The first gap of a non-separable three-dimensional optical lattice, without searching the zone

An atom in the infinite continuum has H = −(∂x² + 2∂y² + 0.75∂z²) + V, of period 2π in each coordinate, with

V = −1.5 C₁ − 2.5 C₂ − 2.5 C₃ + C₄ − 2.5 C₅ − C₆ + C₇
C₁ = cos x
C₂ = cos y
C₃ = cos z
C₄ = cos 2x
C₅ = cos x cos y
C₆ = cos x cos z
C₇ = cos y cos z

All quantities are dimensionless, and Eₙ(k) is the nth Bloch level. Bound Δ = min E₂(k) − max E₁(k).

Bounds are rounded outwards (lower ones down, upper ones up). Percentages and bounds on Δ come from the printed numbers.

First compare with separable potentials. For factors in [−1, 1], a product falls short of 1 by at most the sum of their shortfalls, and is at most the mean of their squares. Both bounds are exact at the origin:

−1 + cos x + cos y ≤ C₅ ≤ 1/2 + (1/4) cos 2x + (1/4) cos 2y
−1 + cos x + cos z ≤ C₆ ≤ 1/2 + (1/4) cos 2x + (1/4) cos 2z
−1 + cos y + cos z ≤ C₇ ≤ 1/2 + (1/4) cos 2y + (1/4) cos 2z
V ≥ V₋ = −2.75 − 1.5 cos x + 0.125 cos 2x − 1.5 cos y − 0.625 cos 2y − 1.5 cos z − 0.25 cos 2z
V ≤ V₊ = 4 − 5 cos x + cos 2x − 5 cos y + 0.25 cos 2y − 3.5 cos z + 0.25 cos 2z

Their bands are sums of one-dimensional bands, whose edges are periodic or antiperiodic levels. Leaving out the constants:

axis | V₋: band 1 starts above | V₋: band 2 starts above | V₊: band 1 ends below
x | −0.678 | 0.585 | −3.032
y | −0.576 | 1.177 | −2.805
z | −0.891 | 0.522 | −2.284

So E₁ ≤ 4 − 3.032 − 2.805 − 2.284 = −4.121 and, exciting along x, E₂ ≥ −2.75 + 0.585 − 0.576 − 0.891 = −3.632. That proves Δ ≥ 0.489.

Next put walls at x, y, z = ±π. Every Bloch state is allowed by free (Neumann) walls, and every state within hard (Dirichlet) walls obeys any Bloch condition. So at all k, E₂ is at least the second free level N₂, and E₁ at most the first hard level D₁. The box's states separate by parity. Term by term V ≥ −(1.5×1 + 2.5×1 + 2.5×1 + 1×1 + 2.5×1 + 1×1 + 1×1) = −12, and subdividing the cell proves V ≥ v = −8.01.

The factor cosⁿ(x/2) vanishes on the walls, and has ⟨−∂x²⟩ = n²/(8n − 4) and ⟨cos hx⟩ = n!²/[(n − h)!(n + h)!]. The product with n = 3, 3 and 4 has kinetic energy 9/20 + 9/10 + 3/7, and ⟨C₁⟩ = 3/4, ⟨C₂⟩ = 3/4, ⟨C₃⟩ = 4/5, ⟨C₄⟩ = 3/10, ⟨C₅⟩ = 9/16, ⟨C₆⟩ = 3/5 and ⟨C₇⟩ = 3/5. So D₁ ≤ −4.327, which with the bound from V₋ gives Δ ≥ 0.695.

N₂ is the least of the second all-even free level and the other parities' lowest ones.

In large bases of sines and cosines, Ritz's method and a Schur complement, with V ≥ −8.01 on the omitted functions, give:

walls | first function | its energy | lowest level | second level
free | 1 | 0 | [−4.400, −4.399] | [−1.325, −1.324]
free | sin(z/2) | 1.4375 | [−2.67995, −2.67994] | –
free | sin(y/2) | 1.75 | [−1.445, −1.444] | –
free | sin(x/2) | 1 | [−2.574, −2.573] | –
free | sin(y/2) sin(z/2) | 3.4375 | [0.471, 0.472] | –
free | sin(x/2) sin(z/2) | 2.1875 | [−0.996, −0.995] | –
free | sin(x/2) sin(y/2) | 2.125 | [−0.356, −0.355] | –
free | sin(x/2) sin(y/2) sin(z/2) | 3.5625 | [1.448, 1.449] | –
hard | cos(x/2) cos(y/2) cos(z/2) | −2.9375 | [−4.38158, −4.38157] | –

So N₂ ≥ −2.67995, from the sin(z/2) level, D₁ ≤ −4.38157, and Δ ≥ 1.70162. Conversely, E₂ ≤ −2.67994 at k = (0, 0, 1/2) and E₁ ≥ −4.38158 at (1/2, 1/2, 1/2), so Δ ≤ 1.70164. Reflected in the walls, a box's states are Bloch states, and here the walls lose nothing within the precision. Smaller bases, with at least one function for each level, fall short of that upper bound on Δ as follows.

kinetic energy up to | free functions | N₂ ≥ | D₁ ≤ | Δ ≥ | relative shortfall | time
1 | 11 | −7.32 | −2.93 | −4.39 | 358% | 0.2 s
2.5 | 28 | −6.35 | −3.42 | −2.93 | 272% | 0.3 s
5 | 65 | −3.95 | −4.15 | 0.20 | 88% | 0.2 s
10 | 159 | −2.77 | −4.35 | 1.58 | 7.1% | 0.3 s
20 | 398 | −2.68041 | −4.38128 | 1.70087 | 0.045% | 0.3 s
40 | 1047 | −2.67995 | −4.38157 | 1.70162 | 0.0012% | 0.7 s

Moving one pair of walls to 0 and 2π gives N₂ ≥ −4.399 and D₁ ≤ −2.53 for x; N₂ ≥ −4.384 and D₁ ≤ −1.432 for y; N₂ ≥ −4.4 and D₁ ≤ −2.665 for z. Each of these fails to separate the bands.